Local energies for hard-core bosons on a graph of seven sites and 14 bonds

The bonds ⟨ij⟩ are 1–2, 1–3, 1–4, 2–3, 2–4, 2–5, 3–5, 3–6, 3–7, 4–5, 4–6, 4–7, 5–7, 6–7. N bosons, at most one to a site, have H = Σ [V nᵢnⱼ − t(bᵢ†bⱼ + bⱼ†bᵢ)]. Enclose the lowest eigenvalue E₀ for
  (a) N = 5; t = 1 on 2–3, 2–4, 3–5, 3–7, 4–5, 4–7 and 2 elsewhere; V = 1 on 1–2, 6–7, −1 on 2–3, 2–4, 3–7, 4–7 and 3 elsewhere
  (b) N = 5; t = 3; V = 2

Bounds are rounded outwards (lower ones down, upper ones up). Percentages come from the rounded numbers as printed.

(a) No off-diagonal element is positive, so by Perron–Frobenius some ground state is nonnegative and has every symmetry. Up to the site permutations (3 4) and (1 6)(2 7), the amplitudes (with their weights) are ψ₁ on 1111100 (2), ψ₂ on 1111010 (2), ψ₃ on 1111001 (2), ψ₄ on 1110110 (4), ψ₅ on 1110101 (4), ψ₆ on 1110011 (2), ψ₇ on 1100111 (1), ψ₈ on 1011110 (1), ψ₉ on 1011101 (2), ψ₁₀ on 0111101 (1). The weight w counts the configurations that share an amplitude. H is symmetric for the squared norm Σ wψ², and ⟨H⟩ = Σ wψ(Hψ)/Σ wψ². On the amplitudes, H acts as
  (Hψ)₁ = 14ψ₁ − 2ψ₃ − 4ψ₄ − 2ψ₅
  (Hψ)₂ = 11ψ₂ − 2ψ₃ − 2ψ₄ − 2ψ₆ − 2ψ₈
  (Hψ)₃ = −2ψ₁ − 2ψ₂ + 3ψ₃ − 2ψ₅ − 4ψ₆ − 2ψ₉
  (Hψ)₄ = −2ψ₁ − ψ₂ + 12ψ₄ − 2ψ₅ − 2ψ₆ − ψ₇ − ψ₈ − 2ψ₉
  (Hψ)₅ = −ψ₁ − ψ₃ − 2ψ₄ + 11ψ₅ − 2ψ₇ − ψ₉ − 2ψ₁₀
  (Hψ)₆ = −2ψ₂ − 4ψ₃ − 4ψ₄ + 6ψ₆ − ψ₇
  (Hψ)₇ = −4ψ₄ − 8ψ₅ − 2ψ₆ + 8ψ₇
  (Hψ)₈ = −4ψ₂ − 4ψ₄ + 18ψ₈ − 4ψ₉
  (Hψ)₉ = −2ψ₃ − 4ψ₄ − 2ψ₅ − 2ψ₈ + 13ψ₉ − 2ψ₁₀
  (Hψ)₁₀ = −8ψ₅ − 4ψ₉ + 8ψ₁₀
The row sums are 6, 3, −9, 1, 2, −5, −6, 6, 1, −4, so E₀ ≥ −9 (Gershgorin).

For any positive ψ, the lowest level is a weighted average of the entry-by-entry ratios Hψ/ψ, as the overlap of ψ with that nonnegative ground state shows. So the least ratio is a lower bound (Barta), while ⟨H⟩ is an upper bound. ψ = (2, 2, 5, 2, 2, 4, 3, 2, 2, 3) gives Hψ = (6, −4, −17, −3, −3, −11, −8, 12, −6, 0), with ratios of about 3, −2, −3.4, −1.5, −1.5, −2.75, −2.67, 6, −3, 0. The least gives E₀ ≥ −17/5 = −3.4, and ⟨H⟩ = (24 − 16 − 170 − 24 − 24 − 88 − 24 + 24 − 24)/(8 + 8 + 50 + 16 + 16 + 32 + 9 + 4 + 8 + 9) = −2.0125.

ψ = (5, 7, 20, 6, 6, 15, 10, 4, 7, 8) gives Hψ = (−6, −13, −50, −15, −14, −38, −22, −8, −9, −12), with ratios of about −1.2, −1.86, −2.5, −2.5, −2.33, −2.53, −2.2, −2, −1.29, −1.5. The least gives E₀ ≥ −38/15 ≥ −2.5334, and ⟨H⟩ = (−60 − 182 − 2000 − 360 − 336 − 1140 − 220 − 32 − 126 − 96)/(50 + 98 + 800 + 144 + 144 + 450 + 100 + 16 + 98 + 64) = −1138/491 ≤ −2.3177.

Hence −2.5334 ≤ E₀ ≤ −2.3177, a gap of 4.1% of the trial energy's depth below the best unsymmetrized configuration (at 3). Numerically (uncertified) E₀ ≈ −2.3319, so the lower bound has 93% of the slack.

(b) Now
  (Hψ)₁ = 16ψ₁ − 3ψ₃ − 6ψ₄ − 6ψ₅
  (Hψ)₂ = 14ψ₂ − 3ψ₃ − 6ψ₄ − 6ψ₆ − 3ψ₈
  (Hψ)₃ = −3ψ₁ − 3ψ₂ + 14ψ₃ − 6ψ₅ − 6ψ₆ − 3ψ₉
  (Hψ)₄ = −3ψ₁ − 3ψ₂ + 12ψ₄ − 3ψ₅ − 3ψ₆ − 3ψ₇ − 3ψ₈ − 3ψ₉
  (Hψ)₅ = −3ψ₁ − 3ψ₃ − 3ψ₄ + 14ψ₅ − 3ψ₇ − 3ψ₉ − 3ψ₁₀
  (Hψ)₆ = −6ψ₂ − 6ψ₃ − 6ψ₄ + 12ψ₆ − 3ψ₇
  (Hψ)₇ = −12ψ₄ − 12ψ₅ − 6ψ₆ + 8ψ₇
  (Hψ)₈ = −6ψ₂ − 12ψ₄ + 12ψ₈ − 6ψ₉
  (Hψ)₉ = −3ψ₃ − 6ψ₄ − 6ψ₅ − 3ψ₈ + 14ψ₉ − 3ψ₁₀
  (Hψ)₁₀ = −12ψ₅ − 6ψ₉ + 16ψ₁₀
The row sums are 1, −4, −7, −9, −4, −9, −22, −12, −7, −2, so E₀ ≥ −22.

ψ = (2, 3, 3, 4, 3, 4, 6, 4, 3, 3) gives Hψ = (−19, −27, −24, −27, −21, −30, −60, −36, −30, −6), with ratios −9.5, −9, −8, −6.75, −7, −7.5, −10, −9, −10, −2. The least gives E₀ ≥ −10, and ⟨H⟩ = (−76 − 162 − 144 − 432 − 252 − 240 − 360 − 144 − 180 − 18)/(8 + 18 + 18 + 64 + 36 + 32 + 36 + 16 + 18 + 9) = −2008/255 ≤ −7.8745.

ψ = (7, 10, 10, 12, 9, 13, 20, 13, 10, 7) gives Hψ = (−44, −79, −73, −102, −72, −96, −170, −108, −76, −56), with ratios of about −6.29, −7.9, −7.3, −8.5, −8, −7.38, −8.5, −8.31, −7.6, −8. The least gives E₀ ≥ −17/2 = −8.5, and ⟨H⟩ = (−616 − 1580 − 1460 − 4896 − 2592 − 2496 − 3400 − 1404 − 1520 − 392)/(98 + 200 + 200 + 576 + 324 + 338 + 400 + 169 + 200 + 49) ≤ −7.9702.

Hence −8.5 ≤ E₀ ≤ −7.9702, a gap of 3.3% of the trial energy's depth below the best unsymmetrized configuration (at 8). Numerically E₀ ≈ −7.9866, so the lower bound has 97% of the slack.